Anharmonic zero-point energy of FNCl

In dimensionless normal coordinates q ∈ ℝ³, without rotational and Coriolis terms, model FNCl by H = Σωᵢ(pᵢ² + qᵢ²)/2 + V₃ + V₄ + 0.01Σqᵢ⁶, with pᵢ = −i∂ᵢ. In cm⁻¹, ω₁ = 954 (N–F stretch), ω₂ = 717 (N–Cl stretch) and ω₃ = 417 (bend), and

V₃ = −63q₁³ + 57q₁²q₂ − 17q₁q₂² − 13q₁q₂q₃ − 33q₂³ − 36q₂²q₃ − 10q₂q₃² − 11q₃³,
V₄ = 6.3q₁⁴ − 9.2q₁³q₂ − 1.1q₁²q₂² − 2.1q₁²q₃² + 2.6q₂⁴ + 6q₂³q₃ + 1.9q₂²q₃² + 0.34q₃⁴.

These are the leading terms, rounded, of a fit to B3LYP/def2-TZVPP gradients, and the sextic wall is added by hand. Bound the lowest eigenvalue E. All claims are about this model, not about experiment.

Bounds, including any figure marked "at least", are rounded outwards (lower ones down, upper ones up), and the threshold for t is rounded up. Widths and percentages come from the printed numbers.

The wall is needed. Without it, the potential along q = t(1, 1, 0) is 835.5t² − 56t³ − 1.4t⁴, negative beyond t = 11.6, so a wave packet moved out there has arbitrarily low energy.

The harmonic ground state has energy 1044, plus ¾(6.3 + 2.6 + 0.34) + ¼(−1.1 − 2.1 + 1.9) = 6.605 from V₄ and 0.05625 from the wall. So E ≤ 1050.66125. At second order, V₃'s mean slopes lower this by 103²/1908 + 26²/1434 + 34.5²/834 = 7.459, and its three-quantum states by 2.033 (1.040 from q₁³). The result, 1041.169, is no bound.

For polynomials Wᵢ(q), ‖(∂ᵢ + Wᵢ)ψ‖² ≥ 0 says that pᵢ² ≥ ∂ᵢWᵢ − Wᵢ². So E ≥ L if the potential plus Σωᵢ(∂ᵢWᵢ − Wᵢ²)/2 − L is a sum of squares. A semidefinite program finds W and a Gram matrix of size 20, which are then made exact and checked. The slack is the distance from L to the best upper bound, 1041.44, relative to the 9.22 by which the harmonic state lies above that.

terms in Wᵢ | coefficients | L | slack | time
linear | 12 | 743.5 | 3230% | 200 ms
linear, and qᵢ², qᵢ³ | 18 | 981.6 | 649% | 100 ms
any quadratic (without qᵢ³) | 30 | 936.1 | 1140% | 100 ms
cubic in qᵢ and one other mode | 48 | 1036.2 | 57% | 100 ms
any cubic | 60 | 1039.6 | 20% | 200 ms

Ritz's method gives E ≤ 1043.30 with up to 2 quanta (10 states), 1041.45 with up to 4 quanta (35 states) and 1041.44 with up to 6 quanta (84 states). Up to 14 quanta change none of these digits.

The last certificate's largest terms are

W₁ ≈ 1.001q₁ − 0.069 − 0.065q₁² + 0.047q₁q₂ − 0.01q₂²
W₂ ≈ q₂ − 0.045q₂² − 0.043q₂q₃ − 0.016 + 0.015q₁²
W₃ ≈ 0.997q₃ − 0.065 − 0.026q₃² − 0.012q₂² − 0.006q₂q₃

To first order, −63q₁³ calls for 3·(−63)/2862 = −0.066 as the coefficient of q₁² in W₁; the optimum has −0.065. The dual program is a relaxation: it minimizes the energy over moments of q that obey just these inequalities. The next table gives the fall in L when one Wᵢ alone is kept linear, and uncertified moments for linear W / cubic W / the best Ritz state.

mode | loss | ⟨q⟩ | ⟨q²⟩ | ⟨q⁴⟩
1 (954) | 89 | 0.069 / 0.108 / 0.106 | 0.806 / 0.519 / 0.516 | 67.63 / 0.48 / 0.82
2 (717) | 51 | 0.035 / 0.037 / 0.036 | 0.710 / 0.506 / 0.505 | 59.90 / 0.58 / 0.77
3 (417) | 22 | 0.033 / 0.083 / 0.083 | 0.653 / 0.512 / 0.511 | 33.16 / 0.76 / 0.79

Of the first row's slack, the second row (one-mode terms) removes 80%, and the fourth (those and pairs of modes) 98.2%. For this model of FNCl, 1039.6 ≤ E ≤ 1041.44, a width of 0.18% of E. The harmonic value 1044 is too high by at least 2.5, and the second-order one is not excluded. With the wall raised from 0.01, the same methods give [1040.4, 1041.6] (width 1.2) at 0.03 and [1041.28, 1042.00] (width 0.72) at 0.1.

Gaps and ratios use the printed bounds unless stated. Intermediate decimals and uncertified values are each rounded from full precision. The final lower bound is the row 'any cubic', and needs its whole certificate, not just the terms printed.